Three bosons in a quartic double well, in one dimension

Three bosons (ħ = m = 1) move in the continuum on the whole line, in the potential v(x) = 0.25x⁴ − 1.5x² + 0.1x. They have the Rydberg-dressed repulsion w(r) = 1/[1 + (r/2)⁶]. E is the lowest level, and E′ the second level.

Bounds, including those on v and orbital energies, are rounded outwards (lower ones down, upper ones up); a tiny safety margin can shift even round values. Tabulated gaps come from the printed numbers.

Cutting the line at ±4 with Neumann conditions can only lower E, and v ≥ 39.599 outside. With one, two or three particles out there, their repulsion dropped and the rest bounded as below, the energy is at least −2.116 + 39.599 = 37.483, −1.284 + 2 × 39.599 = 77.914 or 3 × 39.599 = 118.797. So a lower bound for |x| < 4 holds on the whole line, up to 37.483.

Inside the cuts, orbitals 1 to 4 have energies of at least −1.284, −0.975, 0.363, 1.225. Dropping w gives E ≥ −3 × 1.284 = −3.852.

A preliminary trial state gives E ≤ −2.28. Bazley's inequality w ≥ P[P(w + c)⁻¹P]⁻¹P − c holds for any projection P and shift c > 0. If P keeps the orbital products with energy under the cutoff −2.28 + 3c, all others stay at or above −2.28, and a finite matrix gives the bound. Projected singly, the pairs in the orbitals (1,1,1), even or odd under exchange, would trade means for harmonic means:
pair | number | ⟨w⟩ | 1/⟨1/(w + 0.02)⟩ − 0.02
(1,1) even | 3 | 0.952 | 0.745
First order is about −3.852 + 3 × 0.952 ≈ −0.996. The cutoff −2.22 keeps four states and gives −2.457. The best trial state's main configurations in the first eight orbitals have these uncertified weights.
orbitals | energy | in that matrix's lowest state | in the best trial state
(1,1,2) | −2 × 1.284 − 0.975 = −3.543 | 0.8338 | 0.9011
(1,1,1) | −3 × 1.284 = −3.852 | 0.0521 | 0.0644
(1,1,3) | −2 × 1.284 + 0.363 = −2.205 | left out | 0.0185
(1,2,2) | −1.284 − 2 × 0.975 = −3.234 | 0.1116 | 0.0077
(1,2,3) | −1.284 − 0.975 + 0.363 = −1.896 | left out | 0.0040
(1,1,4) | −2 × 1.284 + 1.225 = −1.343 | left out | 0.0027
(1,2,4) | −1.284 − 0.975 + 1.225 = −1.034 | left out | 0.0011
all others | – | 0.0025 | 0.0005

Rayleigh–Ritz with walls at ±4 gives upper bounds, and gaps are relative to w's effect, 1.57.
c | cutoff | Neumann states | lower | upper | gap | time
0.02 | −2.22 | 4 | −2.46 | −2.22 | 15% | 40 ms
0.7 | −0.18 | 12 | −2.2925 | −2.2834 | 0.58% | 50 ms
2 | 3.72 | 36 | −2.28583 | −2.28516 | 0.043% | 50 ms
5 | 12.72 | 129 | −2.285349 | −2.285327 | 0.0014% | 70 ms
10 | 27.72 | 404 | −2.2853358 | −2.2853325 | 0.00021% | 0.15 s
So −2.2853358 ≤ E ≤ −2.2853325. Even without w, the enclosures of the orbital energies would leave a gap of 2.6×10⁻⁶. The trial state has ⟨Σw⟩ ≈ 1.23 and largest natural occupations 2.122, 0.876, 0.001, under 0.001.

The same method encloses the other states.
state | bound without w (inside the cuts) | main orbitals and weight | lower | upper | minus E
second level | −3.543 | (1,2,2), 92% | −1.964935 | −1.964914 | [0.3203975, 0.3204218]
third level | −3.234 | (1,1,1), 91% | −0.9277386 | −0.9277352 | [1.3575939, 1.3576006]

Other repulsions give:
w | E | E′ − E
0.1/[1 + (r/2)⁶] | [−3.57325, −3.57324] | [0.17816, 0.17818]
0.25/[1 + (r/2)⁶] | [−3.25598, −3.25596] | [0.17871, 0.17875]
0.5/[1 + (r/2)⁶] | [−2.91418, −2.91417] | [0.33002, 0.33004]
1.5/[1 + (r/2)⁶] | [−1.67687, −1.67685] | [0.31574, 0.31578]